An electron in an island with two mirror planes and 11 facets

In nm, the crystal is cut out by z ≥ 0, x ≤ 2, y ≤ 2, x + y + z ≤ 4 and y + 2z ≤ 5, with their images under sign changes of x and y. Bound the lowest eigenvalue λ of the continuum −∇² with hard walls, and the confinement energy 38.1λ/m meV for an effective mass of m = 0.067 electron masses.

Bounds are rounded outwards (lower ones down, upper ones up). Gaps, percentages and energies in meV come from the printed bounds.

facet | copies | corners | area | distance from (0, 0, 3/2) | copies×area/distance
z = 0 | 1 | (−2, −2, 0), (2, −2, 0), (2, 2, 0), (−2, 2, 0) | 16 | 3/2 | 32/3
x = 2 | 2 | (2, −2, 0), (2, 2, 0), (2, 0, 2) | 4 | 2 | 4
y = 2 | 2 | (−2, 2, 0), (−1/2, 2, 3/2), (1/2, 2, 3/2), (2, 2, 0) | 15/4 | 2 | 15/4
x + y + z = 4 | 4 | (2, 2, 0), (1/2, 2, 3/2), (3/2, 0, 5/2), (2, 0, 2) | 2√3 | 5√3/6 | 48/5
y + 2z = 5 | 2 | (−3/2, 0, 5/2), (3/2, 0, 5/2), (1/2, 2, 3/2), (−1/2, 2, 3/2) | 2√5 | 2√5/5 | 10

The volume is 8 + 16/3 + 5 + 20/3 + 8/3 = 83/3, and a ball of that volume has a lower level (Faber–Krahn), so λ ≥ 2.803. A trial state that is constant on scaled copies of the surface gives λ ≤ π²Σ(area/distance)/(3×volume) ≈ π²×38.017/(3×27.667), at most 4.521.

The section at height z has the area S = 16 − 2z² for 0 ≤ z ≤ 3/2, 22 − 4z − 2z² for 3/2 ≤ z ≤ 2 and 30 − 12z for 2 ≤ z ≤ 5/2. By Faber–Krahn in the plane it costs at least V = (2.4048255…)²π/S, so the lowest level of −f″ + Vf is a lower bound. With each slab's least V, integrate −f″ + Vf = 3.11f downwards from f(5/2) = 0:

down to z | largest S | V ≥ | −f′/f
2.4 | 1.200 | 15.1 | 10.4
2.3 | 2.400 | 7.57 | 5.35
2.2 | 3.600 | 5.04 | 3.62
2.1 | 4.800 | 3.78 | 2.71
2 | 6.000 | 3.02 | 2.12
1.9 | 7.180 | 2.53 | 1.70
1.8 | 8.320 | 2.18 | 1.38
1.7 | 9.420 | 1.92 | 1.10
1.6 | 10.48 | 1.73 | 0.868
1.5 | 11.50 | 1.57 | 0.656
1.4 | 12.08 | 1.50 | 0.464
1.3 | 12.62 | 1.43 | 0.282
1.2 | 13.12 | 1.38 | 0.105
1.1 | 13.58 | 1.33 | −0.074
1 | 14.00 | 1.29 | −0.259
0.9 | 14.38 | 1.26 | −0.457
0.8 | 14.72 | 1.23 | −0.677
0.7 | 15.02 | 1.20 | −0.933
0.6 | 15.28 | 1.18 | −1.24
0.5 | 15.50 | 1.17 | −1.64
0.4 | 15.68 | 1.15 | −2.21
0.3 | 15.82 | 1.14 | −3.09
0.2 | 15.92 | 1.14 | −4.78
0.1 | 15.98 | 1.13 | −9.60
0 | 16.00 | 1.13 | −288

With no node, λ ≥ 3.11. Among states even under x → −x and y → −y, Liu's Crouzeix–Raviart bound (9558 faces) puts the first two levels above 3.26 and 7.07. Given the second, Lehmann–Goerisch turns each Ritz upper bound into a lower one, here with polynomials on 64 tetrahedra:

degree | functions | lower | upper | gap/upper | time
2 | 81 | 3.48 | 3.68 | 5.4% | 20 ms
3 | 277 | 3.5742 | 3.5793 | 0.14% | 30 ms
4 | 662 | 3.57642 | 3.57739 | 0.027% | 60 ms
6 | 2255 | 3.57690 | 3.57703 | 0.0036% | 0.5 s

With 3.57690 ≤ λ ≤ 3.57703, the energy is 2034.02 to 2034.11 meV, of which Faber–Krahn proves 78% and the slices 87%. The lowest level that is odd under x → −x lies in [5.7632, 5.7667], by the same method, so it is 1243.1 to 1245.3 meV higher. The lowest level that is odd under y → −y lies in [6.1123, 6.1152], by the same method, so it is 1441.6 to 1443.5 meV higher.